The mean square radius and contact density of a donor with a central-cell attraction, for l = 0

One particle moves in the 3D continuum with H = −½∇² + V, where V = −1/r − exp(−3r)/(4r). Its lowest state with angular momentum l = 0 is ψ, with energy E₀. Enclose the mean square radius ⟨r²⟩ and the contact density 2π|ψ(0)|², using trial functions that are exp(−κr) times a polynomial of n terms. Bounds are rounded outwards. Widths are taken from the printed bounds; other table entries, intermediate steps and diagnostics use unrounded values.

The bound τ is rounded up, except where it multiplies another number. The table's energies E and the margin after “within” are rounded up too.

The exponential is at most 1, so V ≥ −5/(4r), and the second l = 0 level is at least that Coulomb problem's, β = −25/128.

Take the radial trial function φ = g = exp(−6r/5). Averages over the density g²r² are [rᵏ exp(−μr)] = (864/125)(k + 2)!/(12/5 + μ)^(k + 3). Hφ = hg, with h = 1/(5r) − 18/25 − exp(−3r)/(4r). So E = [h] = 6/25 − 18/25 − 8/135 = −364/675 ≈ −0.53926, and [h²] = 72/625 − 216/625 + 324/625 − 16/125 + 32/375 + 9/175 = 779/2625 ≈ 0.296762, which before rounding leaves the variance σ² ≈ 0.0059614. By Temple and Eckart, φ's angle to ψ has tan θ ≤ τ = σ/(β − E) = 0.077210/0.34395 ≈ 0.2245.

A small angle alone does not bound an unbounded A. But expanding ⟨ψ|A|φ⟩ about either state shows that their means differ by at most τ(Δ + Δ_ψ), where Δ and Δ_ψ are the standard deviations of A in φ and ψ. For A = r², φ has ⟨A⟩ = 25/12 ≈ 2.083 and ⟨A²⟩ = 3125/288, so Δ = 2.552. The gap limits ψ's spread: Aψ's excited part has the energy ½⟨A′²⟩, so Δ_ψ² ≤ ⟨A′²⟩/(2(β − E)) = 5.815⟨r²⟩. The unknown X = ⟨r²⟩ then obeys X ≤ 2.656 + 0.5413√X, so X ≤ 3.697. From below, A ≥ 0 is enough (Weinhold): ⟨A⟩ ≥ ⟨ψ|A|φ⟩²/2.083 ≥ (2.083 − 0.2245×2.552)²/(2.083(1 + τ²)) ≈ 1.042.

Schwinger's identity gives 2π|ψ(0)|² = ⟨V′⟩, so take A = V′ = 1/r² + (1/(4r²) + 3/(4r)) exp(−3r), which lies between 0 and 5/(4r²) ≤ 10T by Hardy's inequality. For l = 0, the kinetic energy T obeys T/2 − 5/(4r) ≥ −25/16, so T ≤ 2(H + 25/16). The error δ = φ − ψ cos θ has ‖δ‖² ≤ τ²/(1 + τ²) = 0.0480 and, by Temple, ⟨δ|H − E₀|δ⟩ = E − E₀ ≤ σ²/(β − E) = 0.01734. So ⟨δ|T|δ⟩ ≤ 2(0.0173 + 0.0480×1.023) ≈ 0.133. In φ, ⟨A⟩ = 152/45 ≈ 3.378, and since √⟨A⟩ is a norm, cos θ √⟨A⟩ in ψ is within 1.16 of 1.838. That gives [0.46, 9.40] for 2π|ψ(0)|².

Each row takes the round κ with the least τ, in a range set by a numerical estimate of ⟨r⟩, with round coefficients up to n = 2 and Ritz vectors beyond, all evaluated in exact rationals. The times leave out the search:
n | κ | ms | E | σ | τ | ⟨r²⟩ in φ | in ψ | ⟨V′⟩ in φ | in ψ
1 | 6/5 | 0.4 | −0.539259 | 0.0772 | 0.225 | 2.083 | [1.04, 3.70] | 3.378 | [0.46, 9.40]
2 | 6/5 | 0.8 | −0.540944 | 0.0704 | 0.204 | 2.152 | [1.16, 3.63] | 3.265 | [0.57, 8.50]
3 | 7/5 | 2 | −0.544677 | 0.0159 | 0.0457 | 2.563 | [2.28, 2.90] | 2.879 | [2.12, 3.76]
4 | no smaller τ found | – | – | – | – | – | – | – | –
6 | 8/5 | 5 | −0.544717 | 0.00581 | 0.0167 | 2.591 | [2.48, 2.71] | 2.876 | [2.58, 3.18]
8 | 5/3 | 8 | −0.544718 | 0.00105 | 0.00302 | 2.591 | [2.571, 2.613] | 2.877 | [2.82, 2.94]
12 | 7/4 | 18 | −0.544718 | 4.85×10⁻⁵ | 0.000139 | 2.5913 | [2.5903, 2.5923] | 2.8766 | [2.8741, 2.8791]

The last intervals are 0.077% and 0.17% of their middles wide. Finite differences (uncertified) give ⟨r²⟩ = 2.591 and 2π|ψ(0)|² = 2.877, and the rest of the spectrum from −0.13, so β keeps 84% of the gap. The worked φ's true tan θ is 0.091, against 0.23. For ⟨r²⟩, the true Δ_ψ is 3.24, against the last row's bound of 3.86. The worked φ's own value at the origin would give 3.456, and its ⟨V′⟩ is 3.378.